Raising a lower bound a few Pauli strings at a time: 8 electrons in 7 orbitals of uracil with its O1–C2 bond stretched to 1.65 Å

Uracil (C₄H₄N₂O₂, SMILES O=c1cc[nH]c(=O)[nH]1, with its heavy atoms numbered from the left), with its O1–C2 bond stretched from 1.21 to 1.65 Å. It lies in the xy plane. Bond lengths in Å: C2–N8 1.40. We keep 8 electrons in 7 localized RHF/6-31G orbitals, and freeze the other 50. Filled in the mean field: 1 = σ(C2–N8), 2 = σ(O1–C2), 3 = pz(N8), 4 = p(O1). Empty: 5 = pz(C2), 6 = σ*(O1–C2), 7 = σ*(C2–N8).

We keep only the states in which each of the orbital pairs (1, 7), (2, 6) and (3, 5) holds one up and one down electron. Orbital 4 stays full. Each electron is then a qubit, which is 0 in the first orbital of its pair and 1 in the second. Qubits 1, 2 and 3 are the pairs' up electrons, and 4, 5 and 6 their down electrons. Leaving out states can only raise the energy, so a lower bound for these qubits is not one for the whole active space. In Pauli strings, with rounded coefficients in millihartree and without its constant or any very small terms, H is defined as the average of this sum and its image under the exchange of qubits 1 ↔ 4, 2 ↔ 5 and 3 ↔ 6:
341 X1 − 1188 Z1 + 23 X2 − 640 Z2 + 170 X3 − 662 Z3 − 53 X1X2 + 10 X1Z2 + 3 Y1Y2 + 5 Z1X2 + 108 X1X3 − 138 X1Z3 − 15 Y1Y3 − 26 Z1X3 + 17 Z1Z3 + 165 X1X4 − 50 X1Z4 + 19 Z1Z4 − 75 X1X5 + 15 X1Z5 + 17 Z1X5 − 3 Z1Z5 + 152 X1X6 − 178 X1Z6 − 21 Z1X6 + 40 Z1Z6 − 22 X2X3 + 18 X2Z3 + 5 Z2X3 − 4 Z2Z3 + 181 X2X5 − 104 X2Z5 + 25 Z2Z5 − 38 X2X6 + 42 X2Z6 + 9 Z2X6 − 8 Z2Z6 + 59 X3X6 − 138 X3Z6 + 90 Z3Z6

E₀ is the lowest eigenvalue of this H. Its energy is linear in the moments, the expectation values of Pauli strings. As H is real, we can take the state to be real, so that strings with an odd number of Y's have moment zero. We also average the state over the exchange, so that a string and its image have the same moment. Minimizing ⟨H⟩ over all values of the moments that meet a chosen set of necessary conditions is a semidefinite program, and gives a lower bound (the moment or sum-of-squares hierarchy, or bootstrap).

The conditions that we impose are:
- Box bounds: every moment is within ±1.
- The square O†O has ⟨O†O⟩ ≥ 0 for every real combination O of the operators in a chosen basis, so that their moment matrix ⟨A†B⟩ is positive semidefinite. The basis can hold 1 and any string on one or two qubits, times i if it has an odd number of Y's. Products follow from X² = Y² = Z² = 1, XY = iZ, YZ = iX and ZX = iY. A moment enters the program when it first appears in H or in a condition, so a larger basis can bring new unknowns. So we test a candidate on the known part of its matrix, leaving out the operators whose products with it are new moments.

This H is small enough to diagonalize, so we do that first. To make a trial state, we take the main kets of the exact lowest state, and optimize and round their amplitudes. This trial state, which we don't normalize, gives an upper bound. Its kets give the qubits in order, with Z = 1 on 0 and Z = −1 on 1.
ψ = 500|000000⟩ − 69|010010⟩ − 34|100100⟩ − 26|001001⟩ − 22|001100⟩ − 22|100001⟩ + 19|001000⟩ + 19|000001⟩ − 15|101000⟩ − 15|000101⟩ + 9|010000⟩ + 9|000010⟩ + 8|010100⟩ + 8|100010⟩ + 8|001010⟩ + 7|010001⟩ + 5|110110⟩ + 4|110000⟩ + 4|000110⟩ + 4|101001⟩ + 4|001101⟩ + 4|011011⟩ − 3|011010⟩ + 3|011110⟩ − 3|010011⟩ + 3|110011⟩ + 2|101100⟩ + 2|111010⟩ + 2|100101⟩ + 2|101101⟩ + 2|010111⟩ − |101110⟩
Its energy is U ≈ −2365.784, and its correlation energy, counted from its first ket, is 52. By the gap we mean U minus the lower bound, and by a gain or loss a rise or fall of the lower bound. We also use E₀ to judge our progress and decide when to stop.

We start with these operators in the basis:
Basis: 1
The bound is then −4877.

At each step we look for single operators or small groups that would rule out the current minimizer, and shortlist them, mainly by cheap estimates that use ψ. We try each candidate by solving again, and keep the one that raises the bound most per operator. Those that we show or work through are picked afterwards: the winner, and a sample that favours large gains and violations. Choices are made before rounding, and ties or very near ties are broken arbitrarily. Gains, losses and computed bounds follow from the rounded gaps, so a very small gain or loss shows as zero. Moments, matrix entries, weights and other diagnostics are each rounded from unrounded values, so they can disagree in the last digits, or show as zero when small. Numbers are computed in floating point unless they are called proved. Proved bounds are rounded outwards, and the windows between them come from the printed numbers, as do percentages. By the minimizer we mean the optimal moments, taken near their analytic centre if they aren't unique.

In tables, O combines the new operators, and perhaps some already in the basis, so that its square has a negative average at the minimizer.

Steps 1 to 3, showing only what we keep:
step | gap | add | O | ⟨O†O⟩ | in ψ | gain
1 | 2511 | Z3, X1Z3, Z3Z6 | Z3 + X1Z3 − Z3Z6 − 1 | −8.0 | 2.0 | 753
2 | 1758 | iY3 | iY3 + Z3 − Z3Z6 | −2.8 | 1.0 | 360
3 | 1398 | Z3X4 | Z3X4 + 0.9 iY3 + 0.9 X1Z3 | −2.3 | 2.2 | 212

The dual solution is a certificate: it writes ⟨H⟩ as the bound plus nonnegative terms, such as weighted squares. A term's slack is its value in ψ, so the slacks add up to the gap and show where the bound, or ψ, falls short. In a tight certificate, an operator's square can therefore have a large weight only if the operator nearly annihilates ψ. A certificate's split into squares isn't unique, so squares that we quote in different places can come from different splits.

Step 4. The gap is 1186. We try 29 candidates, and show 8.
The off-diagonal moments that lower the minimizer's energy most, relative to ψ, are ⟨X2X5⟩ = −1 (−0.27 in ψ; coefficient 181 in ⟨H⟩, counting every term with this moment), ⟨X1X6⟩ = −0.94 (−0.08 in ψ; coefficient 152 in ⟨H⟩) and ⟨X1X4⟩ = −0.89 (−0.13 in ψ; coefficient 165 in ⟨H⟩).
add | O | ⟨O†O⟩ | in ψ | gain
Z1 | Z1 + Z3 − 1 | −2.9 | 1.0 | 50
Z4 | Z3 + Z4 − 1 | −2.9 | 1.0 | 86
iY1Z3 | X1Z3 + 0.7 iY1Z3 + 0.7 Z3X4 | −0.67 | 0.42 | 91
Z1Z3 | iY3 − Z1Z3 + Z3X4 | −2.9 | 2.7 | 188
Z1Z3, X2Z3, Z3X5 | iY3 − Z1Z3 − X2Z3 + Z3X4 − Z3X5 | −15 | 4.2 | 433
X2Z3, Z3X5, Z3X6 | iY3 − X2Z3 − Z3X5 + Z3X6 | −8.0 | 3.2 | 235
iZ3Y4 | Z3X4 + 0.7 iY3 + 0.7 iZ3Y4 | −0.74 | 0.49 | 137
Z3Z4 | Z3 − Z3Z4 − 1 | −2.9 | 1.0 | 184
We keep Z1Z3. To see why Z1Z3 and Z3 go together, note that Z1Z3|000000⟩ = Z3|000000⟩. So this ket of ψ is annihilated by Z1Z3 − Z3. Its square averages to 0.031 in ψ, against 1.0 for Z1Z3 alone. The new certificate has Z1Z3 in the square of Z3 − 0.96 Z1Z3 + 0.04 Z3X4 + 0.04 X1Z3 + …, with weight 619, and its cross terms with Z1Z3 supply all of the coefficient −50 of ⟨X1Z4⟩ in ⟨H⟩.

Step 5. The gap is 998. We try 29 candidates, and show 11.
Terms with most slack, taking at most one from each block: the square of Z3X4 + 0.94 Z3 − 0.74 Z3Z6 + 0.71 X1Z3 + … with weight 120 has 193; 181(1 + ⟨X2X5⟩) has 132.
(a) The minimizer has ⟨X1X2⟩ = 1 (0.01 in ψ; coefficient −53 in ⟨H⟩), ⟨X1X5⟩ = 1 (0.03 in ψ; coefficient −75 in ⟨H⟩), ⟨X1X4⟩ = −0.93 (−0.13 in ψ; coefficient 165 in ⟨H⟩) and ⟨X2X5⟩ = −1. For O = X1Z3 − X2Z3 + Z3X4 − Z3X5,
⟨O†O⟩ = 4 − 4⟨X1X2⟩ + 2⟨X1X4⟩ − 4⟨X1X5⟩ + 2⟨X2X5⟩ = 4.00 − 4.00 − 1.86 − 4.00 − 2.00 = −7.86, against 3.1 in ψ.
Adding X2Z3 and Z3X5 would constrain ⟨X2X5⟩, ⟨X1X5⟩, ⟨X1X2⟩, ⟨X2Z6⟩ and 6 more, whose box-bound terms have slack 132 + 73 + 53 + 43 + 124 = 425. They gain 245, and separately they gain 150 and 157.
(b) For O = X1Z3 + Z3X4 − Z3X5,
⟨O†O⟩ = 3 + 2⟨X1X4⟩ − 2⟨X1X5⟩ − 2⟨X1X2⟩ = 3.00 − 1.86 − 2.00 − 2.00 = −2.86, against 2.7 in ψ.
Adding Z3X5 would constrain ⟨X1X5⟩, ⟨X1X2⟩, ⟨X2Z6⟩, ⟨X2X6⟩ and 3 more, whose box-bound terms have slack 73 + 53 + 43 + 37 + 60 = 266. It gains 157.
Gains from other candidates: X4 → 30; iY4 → 42; Z1X4 → 99; X1X5 → 49; X2Z3 → 150; X2Z3, Z2Z3 and Z3X5 → 380; X2Z3, Z3X5 and Z3Z5 → 384; Z2X3 → 9; iY3Z4 → 63.
We keep Z3X5.

Step 6. The gap is 841. We try 29 candidates, and show 8.
Off the diagonal, the energy is lowered most by ⟨X1X4⟩ = −0.95 (−0.13 in ψ; coefficient 165 in ⟨H⟩), ⟨X2X5⟩ = −1 (−0.27 in ψ; coefficient 181 in ⟨H⟩) and ⟨X1X6⟩ = −0.92 (−0.08 in ψ; coefficient 152 in ⟨H⟩).
The minimizer has ⟨X3X6⟩ = −1 (−0.09 in ψ; coefficient 59 in ⟨H⟩) and ⟨Z3⟩ = 0.94. For O = Z3 + 0.7 iY3X6 − 0.7,
⟨O†O⟩ = 1.98 + 1.4⟨X3X6⟩ − 1.4⟨Z3⟩ = 1.98 − 1.40 − 1.32 = −0.74, against 0.47 in ψ.
Adding iY3X6 would bring in the new moments ⟨X1X3X6⟩, ⟨Z1X3X6⟩ and ⟨X2X3X6⟩, and constrain ⟨X3X6⟩, whose box-bound term has slack 53. It gains 52.
Other candidates:
add | O | ⟨O†O⟩ | in ψ | gain
iY1 | iY1 − 0.9 iY3 + 0.9 X1Z3 | −2.1 | 0.82 | 59
Z2, Z2Z5 | Z2 − Z2Z5 − 1 | −3.0 | 1.1 | 103
iY1Z3 | X1Z3 + 0.7 iY1Z3 + 0.7 Z3X4 | −0.74 | 0.42 | 98
Z2Z3 | Z2Z3 − Z3X5 − 1 | −2.9 | 1.1 | 171
X2Z5 | X2Z5 − Z3X5 − 1.4 | −1.6 | 3.9 | 47
iZ3Y4 | Z3X4 + 0.7 X1Z3 + 0.7 iZ3Y4 | −0.74 | 0.42 | 140
Z3Z5 | X1Z3 + Z3X4 + Z3Z5 | −2.9 | 2.7 | 79
We keep Z2Z3. Note that Z2Z3|000000⟩ = Z3|000000⟩. So this ket of ψ is annihilated by Z2Z3 − Z3. Its square averages to 0.078 in ψ, against 1.0 for Z2Z3 alone. The new certificate has Z2Z3 in the square of Z2Z3 − 0.94 Z3 − 0.15 Z3X5 + …, with weight 341, and its cross terms with Z2Z3 supply all of the coefficient −104 of ⟨X2Z5⟩ in ⟨H⟩.

Step 7. The gap is 670. We try 29 candidates, and show 9.
The minimizer has ⟨X2X5⟩ = −1 (−0.27 in ψ; coefficient 181 in ⟨H⟩) and ⟨Z2⟩ = 0.99. For O = Z2 + 0.7 iY2X5 − 0.7,
⟨O†O⟩ = 1.98 + 1.4⟨X2X5⟩ − 1.4⟨Z2⟩ = 1.98 − 1.40 − 1.39 = −0.81, against 0.26 in ψ.
Adding Z2 and iY2X5 would bring in 7 new moments, and constrain ⟨X2X5⟩, whose box-bound term has slack 132. They gain 160, and separately they gain 7 and 0.
Other candidates:
add | O | ⟨O†O⟩ | in ψ | gain
Z5, iX2Y5 | Z5 + 0.7 iX2Y5 − 0.7 | −0.80 | 0.26 | 147
iY1Z3 | X1Z3 + 0.7 iY1Z3 + 0.7 Z3X4 | −0.82 | 0.42 | 138
Z1X3 | iY3 − X1Z3 + Z1X3 | −2.7 | 1.0 | 75
Z2Z5 | Z2Z3 − Z2Z5 − 1 | −2.7 | 1.2 | 52
iZ3Y4 | Z3X4 + 0.7 X1Z3 + 0.7 iZ3Y4 | −0.82 | 0.42 | 161
Z3Z4 | Z3 − Z1Z3 − Z3Z4 | −3.0 | 1.0 | 57
X3X6 | X3X6 − 0.8 Z2Z3 + 0.7 iY3 + 1.1 | −1.9 | 1.3 | 60
Z3X6 | Z1Z3 − Z2Z3 − Z3X6 | −3.0 | 1.1 | 78
We keep iZ3Y4. Note that iZ3Y4|000000⟩ = −Z3X4|000000⟩. So this ket of ψ is annihilated by iZ3Y4 + Z3X4. Its square averages to 0.031 in ψ, against 1.0 for iZ3Y4 alone. The new certificate has iZ3Y4 in the square of Z3X4 + iZ3Y4 + 0.15 X1Z3 + 0.14 iY3 + …, with weight 548.

Step 8. The gap is 509. We try 29 candidates, and show 8.
Terms with most slack: 181(1 + ⟨X2X5⟩) has 132; the square of Z3 + 0.85 X1Z3 − 0.82 Z3Z6 + 0.59 iY3 + … with weight 93 has 107; 59(1 + ⟨X3X6⟩) has 53.
Off the diagonal, the energy is lowered most by ⟨X2X5⟩ = −1 (−0.27 in ψ; coefficient 181 in ⟨H⟩), ⟨X1X3⟩ = −0.80 (−0.05 in ψ; coefficient 108 in ⟨H⟩), ⟨X1X5⟩ = 0.85 (0.03 in ψ; coefficient −75 in ⟨H⟩) and ⟨X3X6⟩ = −1 (−0.09 in ψ; coefficient 59 in ⟨H⟩).
The minimizer has ⟨X3X6⟩ = −1 (−0.09 in ψ; coefficient 59 in ⟨H⟩) and ⟨Z2Z6⟩ = 0.98. For O = Z3Z6 − 0.7 Z2Z3 − 0.7 Y3Y6,
⟨O†O⟩ = 1.98 − 1.4⟨Z2Z6⟩ + 1.4⟨X3X6⟩ = 1.98 − 1.37 − 1.40 = −0.79, against 0.52 in ψ.
Adding Y3Y6 would bring in the new moments ⟨Y3Y6⟩ and ⟨Y1Y3X6⟩, and constrain ⟨X3X6⟩, whose box-bound term has slack 53. It gains 53.
Other candidates:
add | O | ⟨O†O⟩ | in ψ | gain
Z5, iX2Y5 | Z5 + 0.7 iX2Y5 − 0.7 | −0.81 | 0.26 | 134
X1Z5 | X1Z3 − 0.8 X1Z5 − 0.7 Z3X5 | −0.62 | 0.58 | 46
X2Z3 | Z1Z3 + X2Z3 − 0.6 iY3 − 0.7 | −2.3 | 1.4 | 64
X2X5 | X2X5 − 0.9 Z2Z3 + 1.4 | −1.4 | 0.63 | 80
Z3Z4 | Z3 − Z1Z3 − Z3Z4 | −3.0 | 1.0 | 61
Z3Z5 | Z1Z3 − Z2Z3 − Z3Z5 | −3.0 | 1.2 | 63
Z3X6 | Z1Z3 − Z2Z3 − Z3X6 | −3.0 | 1.1 | 96
We keep Z3X6.

Step 9. The gap is 413. We try 29 candidates, and show 8.
The minimizer has ⟨X2X5⟩ = −1 (−0.27 in ψ; coefficient 181 in ⟨H⟩) and ⟨Z2Z3⟩ = 0.93. For O = X2X5 − 0.9 Z2Z3 + 1.4,
⟨O†O⟩ = 3.77 + 2.8⟨X2X5⟩ − 2.52⟨Z2Z3⟩ = 3.77 − 2.80 − 2.34 = −1.37, against 0.63 in ψ.
Adding X2X5 would bring in 6 new moments, and constrain ⟨X2X5⟩, whose box-bound term has slack 132. It gains 105.
Other candidates:
add | O | ⟨O†O⟩ | in ψ | gain
Z2, Z5, X2X5 | Z2 + Z5 − 0.5 X2X5 − 1.2 | −4.3 | 0.75 | 198
Z2, iY2X5 | Z2 + 0.7 iY2X5 − 0.7 | −0.81 | 0.26 | 147
Z3Z4 | Z3 − Z1Z3 − Z3Z4 | −3.0 | 1.0 | 45
Z3Z5 | Z3 − Z2Z3 − Z3Z5 | −3.0 | 1.1 | 56
iY3X6 | Z3 + 0.7 iY3X6 − 0.7 | −0.55 | 0.47 | 39
Y3Y6 | Z3Z6 − 0.8 Z2Z3 − 0.7 Y3Y6 | −0.61 | 0.48 | 43
iY3Z6 | iY3 − 0.7 iY3Z6 + 0.7 Z3X6 | −0.55 | 0.47 | 55
We keep X2X5. The new certificate has X2X5 in the square of Z2Z3 − 0.84 X2X5 − 0.32 iY3 − 1.27 + …, with weight 85, and its cross terms with X2X5 supply all of the coefficient 181 of ⟨X2X5⟩ in ⟨H⟩.

Step 10. The gap is 308. We try 29 candidates, and show 9.
Terms with most slack: the square of Z3X5 − 0.86 iY3 − 0.76 X1Z3 − 0.68 Z2Z3 + … with weight 36 has 88; 25(1 + ⟨Z2Z5⟩) has 50; 19(1 + ⟨Z1Z4⟩) has 38.
Off the diagonal, the energy is lowered most by ⟨X2X5⟩ = −0.68 (−0.27 in ψ; coefficient 181 in ⟨H⟩), ⟨X1X5⟩ = 0.86 (0.03 in ψ; coefficient −75 in ⟨H⟩), ⟨X3Z6⟩ = 0.47 (0.08 in ψ; coefficient −138 in ⟨H⟩) and ⟨X3X6⟩ = −0.86 (−0.09 in ψ; coefficient 59 in ⟨H⟩).
add | O | ⟨O†O⟩ | in ψ | gain
iY1 | iY1 − 0.7 iY3 + 0.7 X1Z3 | −0.79 | 0.57 | 36
Z2, Z5 | Z2 + Z5 − 1 | −2.8 | 1.1 | 93
Z6 | Z3 + Z6 − Z3Z6 − 1 | −0.89 | 0.045 | 31
Z1Z6, Z4Z6 | Z1Z6 + Z4Z6 − 0.9 | −2.3 | 1.3 | 59
Z2Z5 | Z2Z5 − 0.9 Z2Z3 + 0.9 | −2.0 | 1.2 | 38
Z3Z4 | Z3 − Z1Z3 − Z3Z4 | −3.0 | 1.0 | 44
Z3Z5 | Z1Z3 − Z2Z3 − Z3Z5 | −2.8 | 1.2 | 73
iY3Z6 | iY3 − 0.7 iY3Z6 + 0.7 Z3X6 | −0.44 | 0.47 | 33
iZ3Y6 | iZ3Y4 + 0.7 Z3X4 − 0.7 iZ3Y6 | −0.80 | 0.50 | 52
We keep Z3Z5. Note that Z3Z5|000000⟩ = Z3|000000⟩. So this ket of ψ is annihilated by Z3Z5 − Z3. Its square averages to 0.078 in ψ, against 1.0 for Z3Z5 alone. The new certificate has Z3Z5 in the square of Z3Z5 − 0.92 Z3 − 0.4 X2X5 − 0.33 + …, with weight 154.

Step 11. The gap is 235.4. We try 29 candidates, and show 9.
add | O | ⟨O†O⟩ | in ψ | gain
Z1, Z4, Z1Z4 | Z1 + Z4 − Z1Z4 − 1 | −7.9 | 0.07 | 38.8
iY1X3 | Z3 + 0.7 iY1X3 − 0.7 Z1Z3 | −0.81 | 0.50 | 14.6
Z1X3 | Z1X3 − 0.8 X1Z3 + 0.7 iY3 | −0.83 | 0.71 | 47.2
X2Z3 | Z1Z3 + 0.7 X2Z3 − 0.7 Z3Z5 | −0.85 | 0.66 | 45.9
Z3Z4 | Z3 − Z1Z3 − Z3Z4 | −3.0 | 1.0 | 43.6
X3Z5 | iY3 + 0.7 X3Z5 + 0.6 Z3X6 − 0.5 Z3Z6 | −0.52 | 0.58 | 30.3
iZ3Y5 | iZ3Y4 + 0.7 Z3X4 + 0.7 iZ3Y5 | −0.81 | 0.57 | 56.1
iZ3Y6 | iZ3Y4 + 0.7 Z3X4 − 0.7 iZ3Y6 | −0.81 | 0.50 | 58.2
Z4X5 | Z4X5 − 0.8 Z3Z5 + 1.3 | −1.0 | 1.4 | 4.7
We keep iZ3Y6. Note that iZ3Y6|000000⟩ = −Z3X6|000000⟩. So this ket of ψ is annihilated by iZ3Y6 + Z3X6. Its square averages to 0.029 in ψ, against 1.0 for iZ3Y6 alone. The new certificate has iZ3Y6 in the square of Z3 + 0.72 Z3X6 + 0.65 iZ3Y6 − 0.58 + …, with weight 107.

Step 12. The gap is 177.2. We try 29 candidates, and show 7.
Terms with most slack: the square of Z2Z3 + 0.68 X1Z3 − 0.67 Z3X5 + 0.37 iY3 + … with weight 79 has 72; 19(1 + ⟨Z1Z4⟩) has 38.
(a) The minimizer has ⟨Y1Y2⟩ = −1 (−0.02 in ψ; coefficient 3 in ⟨H⟩), ⟨Z1⟩ = 0.99, ⟨Z2⟩ = 0.99 and ⟨X1X2⟩ = −0.13. For O = iZ3Y4 + iZ3Y5 + 0.7 Z3X4 + 0.7 Z3X5,
⟨O†O⟩ = 2.98 + 2⟨Y1Y2⟩ − 1.4⟨Z1⟩ − 1.4⟨Z2⟩ + 0.98⟨X1X2⟩ = 2.98 − 2.00 − 1.39 − 1.39 − 0.13 = −1.93, against 0.22 in ψ.
Adding iZ3Y5 would bring in the new moments ⟨Y2Y3⟩ and ⟨X2Z3Z5⟩. It gains 57.7.
(b) The minimizer has ⟨Z1Z4⟩ = −1 (0.99 in ψ). For O = Z3 − Z1Z3 − Z3Z4,
⟨O†O⟩ = 3 − 4⟨Z1⟩ + 2⟨Z1Z4⟩ = 3.00 − 3.96 − 2.00 = −2.96, against 1.0 in ψ.
Adding Z3Z4 would bring in the new moment ⟨Z1X2X5Z6⟩. It gains 42.9.
Gains from other candidates: Z1 and Z4 → 38.2; Z5 → 45.5; Z1Z2 and Z2Z4 → 63.6; X2Z3 → 54.1; Z2Z4 → 23.5.
We keep iZ3Y5. The new certificate has iZ3Y5 in the square of Z3X5 + 0.96 iZ3Y5 − 0.39 Z2Z3 + 0.38 Z3Z5 + …, with weight 133.

Step 13. The gap is 119.5. We try 29 candidates, and show 9.
Terms with most slack: the square of Z3 − 0.63 X2X5 − 0.26 Z3Z6 − 1.22 + … with weight 112 has 44; 19(1 + ⟨Z1Z4⟩) has 38.
(a) The minimizer has ⟨Z1Z4⟩ = −1 (0.99 in ψ) and ⟨Z1⟩ = 0.98. For O = Z3 − Z1Z3 − Z3Z4,
⟨O†O⟩ = 3 − 4⟨Z1⟩ + 2⟨Z1Z4⟩ = 3.00 − 3.92 − 2.00 = −2.92, against 1.0 in ψ.
Adding Z3Z4 would bring in the new moment ⟨Z1X2X5Z6⟩. It gains 43.2.
(b) The minimizer has ⟨Z1X2⟩ = −1 (0.03 in ψ; coefficient 5 in ⟨H⟩) and ⟨X2⟩ = 0.02. For O = Z1Z3 − 0.7 Z3 + 0.7 X2Z3,
⟨O†O⟩ = 1.98 − 1.4⟨Z1⟩ + 1.4⟨Z1X2⟩ − 0.98⟨X2⟩ = 1.98 − 1.37 − 1.40 − 0.02 = −0.81, against 0.61 in ψ.
Adding X2Z3 gains 70.9.
Gains from other candidates: Z1 and Z4 → 37.5; Z2 → 43.3; Z6 → 11.8; Z1Z4 → 22.4; Z2Z4 → 18.2; iX2Y5 → 47.2; Z2Z6 → 7.7.
We keep X2Z3.

Step 14. The gap is 48.6. We try 29 candidates, and show 9.
Terms with most slack: 19(1 + ⟨Z1Z4⟩) has 38.
(a) The minimizer has ⟨Z1Z4⟩ = −1 (0.99 in ψ), ⟨Z1Z3⟩ = 0.95 and ⟨Z1Z6⟩ = 0.93. For O = Z1Z3 − Z1Z4 − 1,
⟨O†O⟩ = 3 − 2⟨Z1Z6⟩ − 2⟨Z1Z3⟩ + 2⟨Z1Z4⟩ = 3.00 − 1.86 − 1.90 − 2.00 = −2.76, against 1.1 in ψ.
Adding Z1Z4 would bring in 9 new moments, and constrain ⟨Z1Z4⟩, whose box-bound term has slack 37.8. It gains 34.7.
(b) The minimizer has ⟨Z1⟩ = 0.98. For O = Z3 − Z1Z3 − Z3Z4,
⟨O†O⟩ = 3 − 4⟨Z1⟩ + 2⟨Z1Z4⟩ = 3.00 − 3.92 − 2.00 = −2.92, against 1.0 in ψ.
Adding Z3Z4 would bring in the new moment ⟨Z1X2X5Z6⟩, and constrain ⟨Z1Z4⟩, whose box-bound term has slack 37.8. It gains 38.9.
Gains from other candidates: X3 → 2.0; Z6 → 2.9; Z1X2 → 0.9; Z1Z2 and Z2Z4 → 35.9; Z1Z5 and Z4Z5 → 35.6; Z1Z6 and Z4Z6 → 35.9; X3Z6 → 1.6.
We keep Z3Z4.

If a square averages to −v at the minimizer, forcing it up to zero should raise the bound by about kv²/2, where k is its stiffness. A new operator often gains more than that, since it allows other squares too. One extra solve gives the stiffness of every square: 1/k = gᵀ(∇²Φ)⁻¹g, where g is the gradient of that average with respect to the independent moments, and Φ = −μ Σ log det is the interior-point solver's barrier, summed over the blocks and scalar inequalities, at the central path's point with μ = gap/200. These estimates can be a poor guide, so we leave them out at steps where box bounds account for much of the gap, and out of a step's table, or its set of worked examples, if that has an estimate far above the gap.

Step 15. The gap is 9.74. We try 30 candidates, and show 9.
(a) The minimizer has ⟨Z3Z6⟩ = 0.84 (0.98 in ψ), ⟨X3X6⟩ = −0.23 (−0.09 in ψ; coefficient 59 in ⟨H⟩) and ⟨Z3⟩ = 0.959. For O = Z3 − 0.5 Z3Z6 + 0.2 iY3X6 − 0.5,
⟨O†O⟩ = 1.54 − 2⟨Z3⟩ + 0.4⟨X3X6⟩ + 0.5⟨Z3Z6⟩ = 1.540 − 1.918 − 0.092 + 0.420 = −0.050, against 0.022 in ψ.
Adding iY3X6 would bring in 4 new moments, and give the enlarged matrix the lowest eigenvalue −0.035, whose eigenvector's square has stiffness 3500, which suggests a gain of 2.1. It gains 4.05.
(b) The minimizer has ⟨Z1Z3⟩ = 0.993 (0.974 in ψ). For O = Z3Z4 − Z3Z6 + 0.2 Y3Y6,
⟨O†O⟩ = 2.04 − 2⟨Z1Z3⟩ + 0.4⟨X3X6⟩ = 2.040 − 1.986 − 0.092 = −0.038, against 0.054 in ψ.
Adding Y3Y6 would bring in 4 new moments, and give eigenvalue −0.027 and stiffness 2600, so we expect 0.95. It gains 0.56.
Gains from other candidates: X2 → 2.65; X4 → 0.42; X6 → 3.30; iY6 → 0.73; Z6 → 3.66; iX2Y5 → 2.75; iY2X5 → 2.39.
We keep iY3X6.

Step 16. The gap is 5.69. We try 29 candidates, and show 6.
Terms with most slack: the square of Z3 + 0.38 Z3X5 + 0.37 iZ3Y5 − 0.37 + … with weight 274 has 2.2.
The minimizer has ⟨Z1X2X5Z6⟩ = −0.08 (−0.26 in ψ; coefficient 0 in ⟨H⟩), ⟨Z2⟩ = 0.96, ⟨Z1Z6⟩ = 0.93 and ⟨X2X5⟩ = −0.28. For O = X2X5 + 0.9 iX2Y5 − 0.7 Z3Z4 + 0.9,
⟨O†O⟩ = 3.11 − 1.8⟨Z2⟩ − 1.4⟨Z1X2X5Z6⟩ + 1.8⟨X2X5⟩ − 1.26⟨Z1Z6⟩ = 3.110 − 1.728 + 0.112 − 0.504 − 1.172 = −0.182, against 0.033 in ψ.
Adding iX2Y5 would bring in 5 new moments, and give eigenvalue −0.075 and stiffness 210, so we expect 0.59. It gains 1.87.
Gains from other candidates: X2 → 1.86; iY4 → 0.26; iY2X5 → 1.57; X2Z6 and Z4X5 → 0.18; iY3X4 → 0.66.
We keep iX2Y5.

Step 17. The gap is 3.82. We try 29 candidates, and show 6.
Terms with most slack: the square of Z3 + 0.68 Z3X4 + 0.63 iZ3Y4 − 0.36 + … with weight 247 has 1.9.
Off the diagonal, the energy is lowered most by ⟨X1X6⟩ = −0.098 (−0.079 in ψ; coefficient 152 in ⟨H⟩), ⟨X1X4⟩ = −0.137 (−0.128 in ψ; coefficient 165 in ⟨H⟩), ⟨X1⟩ = −0.0086 (−0.0060 in ψ; coefficient 341 in ⟨H⟩) and ⟨X1X3⟩ = −0.055 (−0.048 in ψ; coefficient 108 in ⟨H⟩).
add | lowest eigenvector of the enlarged matrix | eigenvalue −v | eigenvector's square in ψ | k | kv²/2 | gain
Z4 | 0.5 Z3Z4 − 0.5 Z4 − 0.5 Z3 + 0.5 + … | −0.030 | 0.0081 | 4400 | 2.0 | 0.65
iY6 | 0.6 iZ3Y6 + 0.3 Z3X6 − 0.2 iY6 − 0.6 + … | −0.0026 | 0.0074 | 59000 | 0.20 | 0.23
Z1Z4 | 0.5 Z1Z3 + 0.5 Z3Z4 − 0.5 Z1Z4 − 0.5 + … | −0.018 | 0.020 | 4500 | 0.73 | 0.28
Z2Z4 | 0.5 Z2Z4 + 0.5 Z2Z3 − 0.4 Z3Z4 − 0.6 + … | −0.018 | 0.0095 | 1400 | 0.23 | 0.13
X3X6 | 0.5 iY3X6 + 0.5 X3X6 − 0.4 Z3 + 0.4 Z3Z5 + … | −0.032 | 0.0067 | 130 | 0.07 | 0.14
Y3Y6 | 0.5 iY3X6 − 0.5 Y3Y6 − 0.4 Z3 + 0.3 Z3Z5 + … | −0.032 | 0.0067 | 130 | 0.07 | 0.19
We keep Z4. The new certificate has Z4 in the square of Z3Z4 − Z4 − 0.96 Z3 + 0.96 + …, with weight 6.4.

Step 18. The gap is 3.17. We try 29 candidates, and show 8.
add | eigenvector | −v | in ψ | k | kv²/2 | gain
iY4 | 0.5 Z4 − 0.5 Z3Z4 + 0.3 iY4 − 0.5 + … | −0.0031 | 0.0057 | 20000 | 0.10 | 0.10
iY1X3 | 0.7 Z3 − 0.5 Z1Z3 − 0.5 Z4 + 0.06 iY1X3 + … | −0.0025 | 0.020 | 20000 | 0.06 | 0.04
Z1X4 | 0.8 Z3X4 + 0.5 iZ3Y4 − 0.3 Z1X4 − 0.1 + … | −0.016 | 0.0043 | 9400 | 1.2 | 0.44
Z1X4, iZ1Y4 | 0.5 Z1X4 − 0.5 Z3X4 + 0.5 iZ1Y4 − 0.5 iZ3Y4 + … | −0.038 | 0.025 | 2200 | 1.6 | 0.52
Z1Z4 | 0.5 Z1Z3 − 0.5 Z1Z4 − 0.4 Z3 + 0.4 Z4 + … | −0.049 | 0.027 | 2000 | 2.4 | 0.47
Z1Z6 | 0.5 Z3 + 0.4 Z1Z6 − 0.3 Z3Z6 − 0.6 + … | −0.0050 | 0.012 | 10000 | 0.13 | 0.12
X3X4 | 0.5 Z4 + 0.4 Z1Z3 − 0.07 X3X4 − 0.7 + … | −0.0037 | 0.019 | 6900 | 0.05 | 0.12
Z4Z5 | 0.5 Z4Z5 − 0.5 Z3Z5 + 0.4 Z3 − 0.4 Z4 + … | −0.021 | 0.0028 | 180 | 0.04 | 0.03
We keep Z1Z4.

Steps 19 to 23, showing only what we keep:
step | gap | add | O | ⟨O†O⟩ | in ψ | gain
19 | 2.699 | X6, iY6 | X6 + iY6 − Z3X6 − iZ3Y6 | −0.028 | 0.045 | 0.693
20 | 2.006 | X3 | X6 + 0.9 X3 + 0.9 iY3 + 0.9 iY6 + 0.2 X1Z3 | −0.11 | 0.057 | 0.418
21 | 1.588 | Y3Y4 | Z3 + Z4 − Z3Z4 + 0.2 Y3Y4 − 1 | −0.022 | 0.0030 | 0.412
22 | 1.176 | iY2X5 | X2X5 + 0.5 iX2Y5 + 0.5 iY2X5 + 0.27 | −0.0042 | 0.0038 | 0.230
23 | 0.946 | iX1Y4 | Z4 − 0.45 Z1Z4 + 0.1 iX1Y4 + 0.05 Y3Y4 − 0.56 | −0.0059 | 0.0068 | 0.213

With 26 operators added, the bound is −2366.517 and the gap is 0.733. We stop here to keep the program small.

Putting every allowed operator into the basis would leave a gap of 0.158.

To see which of the first 18 choices still matter, we take each out of the final basis in turn:
operators | gain when added | loss if removed now
Z3, X1Z3, Z3Z6 | 753 | 154.4
iY3 | 360 | 17.80
Z3X4 | 212 | 81.0
Z1Z3 | 188 | 1.950
Z3X5 | 157 | 39.4
Z2Z3 | 171 | 3.16
iZ3Y4 | 161 | 56.6
Z3X6 | 96 | 13.70
X2X5 | 105 | 3.68
Z3Z5 | 73 | 0.239
iZ3Y6 | 58.2 | 14.44
iZ3Y5 | 57.7 | 17.29
X2Z3 | 70.9 | 19.93
Z3Z4 | 38.9 | 0.279
iY3X6 | 4.05 | 0.048
iX2Y5 | 1.87 | 0.578
Z4 | 0.65 | 0.646
Z1Z4 | 0.47 | 0.597

The sum-of-squares certificate for the conditions that we chose, rounded to rational numbers and verified in exact arithmetic, proves E₀ ≥ −2366.518. These are some of its main squares:
weight | operator | slack
538 | Z3X4 + 0.98 iZ3Y4 + 0.27 Z3 − 0.16 + … | 0.26
283 | Z3X5 + 0.97 iZ3Y5 + 0.27 X2Z3 − 0.15 Z2Z3 + … | 0.12
118 | iY3 + 0.99 X3 + 0.3 Z3 − 0.19 Z3Z6 + … | 0.03
97 | iZ3Y6 + 0.96 Z3X6 + 0.29 Z3 − 0.22 + … | 0.03
42 | Z4 − 0.31 Z1Z4 + 0.19 Z3 − 0.72 + … | 0.16
37 | X2X5 + 0.53 iY2X5 + 0.43 iX2Y5 + 0.37 + … | 0.07

With the trial state, we have proved −2366.518 ≤ E₀ ≤ −2365.784, a window of 0.734, or 1.4% of ψ's correlation energy. Our earlier diagonalization gave E₀ ≈ −2365.942, so the lower bound is off by 0.576 and the upper by 0.158.